Adding strictly correlated electrons to 5 sites of a face-centred cubic lattice

A finite lattice model has any number of electrons, at most two per site. With coordinates in units of 1/√2, the sites are A (1,0,0), B (0,0,1), C (1,1,1), D (1,0,2), E (0,1,2). The screened pair energy 200 exp(−r/5)/r is rounded to w = 164, 107, 82 at squared distances r² = 1, 2, 3. A pair on one site has w = 490. For 0 ≤ x ≤ 1 the mean occupations are ρ = A x, B 1.55, C 1.25, D 0.4, E x. A plan is a mixture of configurations (lists of occupied sites) with these means, and V(x) is the least mean repulsion of any plan.

The pair energies are
    A   B   C   D   E
A 490 164 164 107  82
B     490 164 164 164
C         490 164 164
D             490 164
E                 490

Lower bounds. For a potential u on the sites, let c be the least of repulsion minus summed u over the 243 configurations. Averaging over a plan gives V(x) ≥ c + Σ u_i ρ_i(x), a line of slope u_A + u_E. Each u below is optimal at the stated x, and a configuration that attains c is in brackets.
1. At x = 0, u = (435, 818, 818, 492, 467) has c = 927 − 2563 = −1636 (ABCD) and Σuρ = 2487.2 + 902x, so V ≥ 851.2 + 902x.
2. At x = 1, u = (738, 1146, 1146, 763, 763) has c = 3030 − 6085 = −3055 (ABBCCE) and Σuρ = 3514 + 1501x, so V ≥ 459 + 1501x.
3. Lines 1 and 2 cross at x ≈ 0.65, where u = (574, 982, 925, 599, 599) has c = 1884 − 4062 = −2178 (ABBCE) and Σuρ = 2917.95 + 1173x, so V ≥ 739.95 + 1173x.
4. Lines 1 and 3 cross at x ≈ 0.41, where u = (517, 925, 925, 599, 599) has c = 1501 − 3565 = −2064 (ABCDE) and Σuρ = 2829.6 + 1116x, so V ≥ 765.6 + 1116x.
5. Lines 2 and 3 cross at x ≈ 0.86, where u = (631, 1039, 1039, 656, 656) has c = 1884 − 4404 = −2520 (ABBCE) and Σuρ = 3171.6 + 1287x, so V ≥ 651.6 + 1287x.
6. Lines 3 and 5 cross at x ≈ 0.78, where u = (574, 982, 982, 599, 656) has c = 1884 − 4176 = −2292 (ABBCE) and Σuρ = 2989.2 + 1230x, so V ≥ 697.2 + 1230x.

Upper bounds. At both ends, and wherever the highest line changes, a plan attains it:
x = 0: 0.4 BCD + 0.35 BBC + 0.2 BBCC + 0.05 BCC costs 0.4·492 + 0.35·818 + 0.2·1636 + 0.05·818 = 851.2.
Lines 1 and 4, x = 85.6/214 = 0.4: 0.4 ABCE + 0.35 BBCD + 0.2 BBCC + 0.05 BCCD costs 0.4·902 + 0.35·1310 + 0.2·1636 + 0.05·1310 = 1212.
Lines 4 and 3, x = 25.65/57 = 0.45: 0.35 ABCE + 0.3 BBCD + 0.25 BBCC + 0.1 ABCDE costs 0.35·902 + 0.3·1310 + 0.25·1636 + 0.1·1501 = 1267.8.
Lines 3 and 6, x = 42.75/57 = 0.75: 0.4 ABCDE + 0.3 ABBCE + 0.25 BBCC + 0.05 ABCE costs 0.4·1501 + 0.3·1884 + 0.25·1636 + 0.05·902 = 1619.7.
Lines 6 and 5, x = 45.6/57 = 0.8: 0.4 ABCDE + 0.35 ABBCE + 0.2 BBCC + 0.05 ABCCE costs 0.4·1501 + 0.35·1884 + 0.2·1636 + 0.05·1884 = 1681.2.
Lines 5 and 2, x = 192.6/214 = 0.9: 0.45 ABBCE + 0.3 ABCDE + 0.15 ABCCE + 0.1 BBCCD costs 0.45·1884 + 0.3·1501 + 0.15·1884 + 0.1·2292 = 1809.9.
x = 1: 0.35 ABBCE + 0.25 ABCCE + 0.2 ABBCDE + 0.2 ABCDE costs 0.35·1884 + 0.25·1884 + 0.2·2647 + 0.2·1501 = 1960.
Mixing neighbouring plans attains it in between, so V is exact throughout. Its greatest sag below its end-to-end chord is 82.72, and relative to that the largest gap was 80% with 2 lines, 11% with 3 or 4 and 1.7% with 5.

At a kink two potentials are optimal, so their difference stops a combination of counts n from fluctuating:
x | slope | in every optimal plan
0.4 | 902 → 1116 | 132n(E) + 107n(BCD) + 82n(A) = 428, and also n(ABCDE) = 4
0.45 | 1116 → 1173 | n(AB) = 2
0.75 | 1173 → 1230 | n(CE) = 2
0.8 | 1230 → 1287 | n(ABCD) = 4
0.9 | 1287 → 1501 | n(ABCDE) = 5
For any bias b between 902 and 1116, V(x) − bx is least at x = 0.4. Of the slope's overall rise of 599, the kinks where the total number is sharp carry 214 at x = 0.4 (four electrons) and 214 at x = 0.9 (five electrons).